Bottom of the lowest band, from local energies, in a rhombohedral lattice with space group R3̄m

A particle in the infinite continuum has H = −∇² + V, where

V = −0.2 C₁
C₁ = cos(x + z) + cos(y − z) + cos(x − y − z)

The coordinates are the phases bᵢ·r of the conventional cell's reciprocal basis, so ∇² = ∂x² + ∂x∂y + ∂y² + 0.75∂z², with energies in units of ħ²b₁²/2m. Reciprocal vectors G = (h, j, l) have integer entries with j + l − h divisible by 3, and |G|² = h² + hj + j² + 0.75l². Bound the least energy E₀, which is measured from V's mean.

Bounds are rounded outwards (lower ones down, upper ones up). Percentages come from the printed numbers.

Term by term, V ≥ v = −(0.2×3) = −0.6. To improve on E₀ ≥ −0.6, write H = (∇ + ∇S)†·(∇ + ∇S) + ε, with S real and periodic. Here ε = V + ∇²S − |∇S|² is the local energy of exp(−S). The first term is nonnegative and annihilates exp(−S), so min ε ≤ E₀ ≤ max ε (Barta).

Build S from C₁. Each symmetrized wave C below has −∇²C = tC, so its coefficient in ∇Cᵢ·∇Cⱼ is that in CᵢCⱼ times (tᵢ + tⱼ − t)/2.

wave | t | size at most
C₁ | 1.75 | 3
C₂ = cos(2x − y) + cos(x − 2y) + cos(x + y) | 3 | 3
C₃ = cos(x − 2z) + cos(y + 2z) + cos(x − y + 2z) | 4 | 3
C₄ = cos(2x + 2z) + cos(2y − 2z) + cos(2x − 2y − 2z) | 7 | 3

C₁² = 3/2 + C₂ + C₃ + (1/2) C₄, so |∇C₁|² = 21/8 + (1/4) C₂ − (1/4) C₃ − (7/8) C₄

For S = s₁C₁, ε has mean −2.625 s₁², and its terms include C₁ times −0.2 − 1.75 s₁.

The coefficient −4/35 would make ∇²S cancel V. Tuned for a term-by-term estimate, S = −0.11 C₁ gives
ε = −0.0317625 − 0.0075 C₁ − 0.003025 C₂ + 0.003025 C₃ + 0.0105875 C₄.
The waves add up to at most 0.07242 in size, so E₀ ≥ −0.1042.

At (0, 0, π/2), ε ≈ −0.0817, and subdivision proves −0.0833 ≤ ε ≤ 0.023 everywhere.

Since min ε is concave in S, it can be maximized numerically, and then proved by subdivision. The listed waves join S in order of their terms' sizes in the last ε above. The shortfall is measured from the upper end of −0.03410108 ≤ E₀ ≤ −0.03410107, which Ritz's method and a Schur complement give in 798 fully symmetric functions (the ground state is positive, so it has that symmetry).

waves in S | rounded coefficient of C₁ | E₀ ≥ | relative shortfall | time
C₁ | −0.11 | −0.0821 | 141% | 53 ms
+ C₂, C₄ | −0.11 | −0.0411 | 21% | 0.3 s
+ C₃ | −0.11 | −0.0366 | 7.3% | 0.3 s
+ 4 more from the previous row's ε | −0.11 | −0.03437 | 0.79% | 1.5 s
+ 8 more from the previous row's ε | −0.11 | −0.0341107 | 0.028% | 0.9 s
+ 16 more from the previous row's ε | −0.11 | −0.03410165 | 0.0017% | 1.2 s

The dual of the first row minimizes the energy over densities subject only to the uncertainty relation ⟨−∇²⟩ ≥ (49/64) ⟨C₁⟩²/⟨21/8 + (1/4) C₂ − (1/4) C₃ − (7/8) C₄⟩. These means are uncertified:

mean of | relaxed density | ground state
C₁ | 0.77 | 0.34
−∇² | 0.072 | 0.034

Second-order perturbation theory gives −0.2²×(3/2)/1.75 ≈ −0.034286, which is provably too low, by about 0.54% of |E₀|.